Random isotopes in a harmonic breathing pyrochlore lattice: the zero-point energy

Atoms of mass 1 on the infinite breathing pyrochlore lattice (up and down tetrahedra share corners) have one displacement x each. A site has 3 up bonds and 3 down bonds. A bond costs ½K(x_i − x_j)², with K = 1 (up) and 2 (down). Independently, with probability 2/3, each atom has its mass multiplied by 3.
Bound the quantum ground-state energy per atom, e, with ħ = 1.

Bounds and ranges, including those in percent, are rounded outwards (lower ends down, upper ends up). Gaps and other percentages come from the printed bounds.

Let ξ = 1 or 1/3 be the factor on an atom's inverse mass, so that ξ_k = ⟨ξᵏ⟩ = 5/9, 11/27, 29/81, 83/243, 245/729. With D the force-constant matrix in mass-weighted coordinates, e = ½ tr √D per atom. This is 1.44720 to 1.44724 if every ξ = 1, and 0.83554 to 0.83557 if every ξ = 1/3. It is jointly concave in the ξ's and, as a trace norm, jointly convex in their square roots. By Jensen's inequality, the uniform crystal with ξ = 5/9 gives e ≤ 1.0788, and that with ξ = 0.5158 ≤ ⟨√ξ⟩² gives e ≥ 1.0393. The latter is also the energy of two pure domains, up to rounding.

At most μ₀ = 1 mode per atom can have ω > 0. The moments μ_k = tr Dᵏ per atom are sums over closed walks on the atoms. Staying has the weight 9/m, and stepping along a bond −K/m. Using one atom j times brings a factor ξ_j:
μ₁ = 9ξ₁ = 5
μ₂ = 81ξ₂ + 15ξ₁² = 1016/27
μ₃ = 729ξ₃ + 405ξ₁ξ₂ − 54ξ₁³ = 9272/27
μ₄ = 6561ξ₄ + 4860ξ₁ξ₃ + 2481ξ₂² − 1596ξ₁²ξ₂ + 102ξ₁⁴ = 7498120/2187
μ₅ = 59049ξ₅ + 54675ξ₁ξ₄ + 56970ξ₂ξ₃ − 14040ξ₁²ξ₃ − 15030ξ₁ξ₂² + 2520ξ₁³ξ₂ = 78225520/2187

Now 2e sums ω over the modes, and μ_k sums ω²ᵏ. By Hölder's inequality, e ≤ ½√(μ₀μ₁) ≤ 1.1181 and e ≥ ½√(μ₁³/μ₂) ≥ 0.9112. Polynomials that are nonnegative for ω ≥ 0 and have no odd power beyond ω, summed over the modes, do better:
(ω − 1.5)²(ω − 3)²(ω² + 9ω + 24.75) = ω⁶ − 27ω⁴ + 379.6875ω² − 820.125ω + 501.1875 ≥ 0, so 1640.25e ≤ 501.1875μ₀ + 379.6875μ₁ − 27μ₂ + μ₃, or e ≤ 1.0530.
ω(ω − 2)²(ω − 3)²(31ω³ + 310ω² + 1111ω + 1500) = 31ω⁸ − 842ω⁶ + 8623ω⁴ − 50004ω² + 54000ω ≥ 0, so 108000e ≥ 50004μ₁ − 8623μ₂ + 842μ₃ − 31μ₄, or e ≥ 1.0037.

Such polynomials with n double roots need the moments up to μ_2n, and the best roots are Gauss nodes. The moments are exact, from an expansion in the fluctuations of ξ with the listed number of terms.
n | μ_2n/μ_(2n−1) | terms | e ≥ | e ≤ | gap/upper bound | seconds from n − 1 to n
2 | 9.98 | 368 | 1.011 | 1.053 | 4.0% | 0.004
3 | 10.7 | 3036 | 1.0275 | 1.0443 | 1.6% | 0.008
4 | 11.0 | 23552 | 1.0366 | 1.0420 | 0.52% | 0.05
5 | 11.1 | 180116 | 1.03903 | 1.04159 | 0.25% | 0.4
6 | 11.3 | 1359544 | 1.03979 | 1.04132 | 0.15% | 4
In all, 1.03979 ≤ e ≤ 1.04132.

The random mixture lies 0.03% to 0.19% above two pure domains, so zero-point motion strictly favours demixing. At other probabilities, with n = 5 or the domains for the lower bound:
probability | μ₁ | μ₂ | e ≥ | e ≤ | excess over domains
0.1 | 8.4 | 1303/15 | 1.38603 (domains) | 1.38699 | at most 0.069%
0.25 | 7.5 | 881/12 | 1.29436 | 1.29606 | 0.002% to 0.138%
0.5 | 6 | 155/3 | 1.14140 | 1.14371 | at most 0.21%
0.75 | 4.5 | 30.75 | 0.98845 (domains) | 0.99037 | at most 0.20%
0.9 | 3.6 | 18.6 | 0.89670 (domains) | 0.89784 | at most 0.13%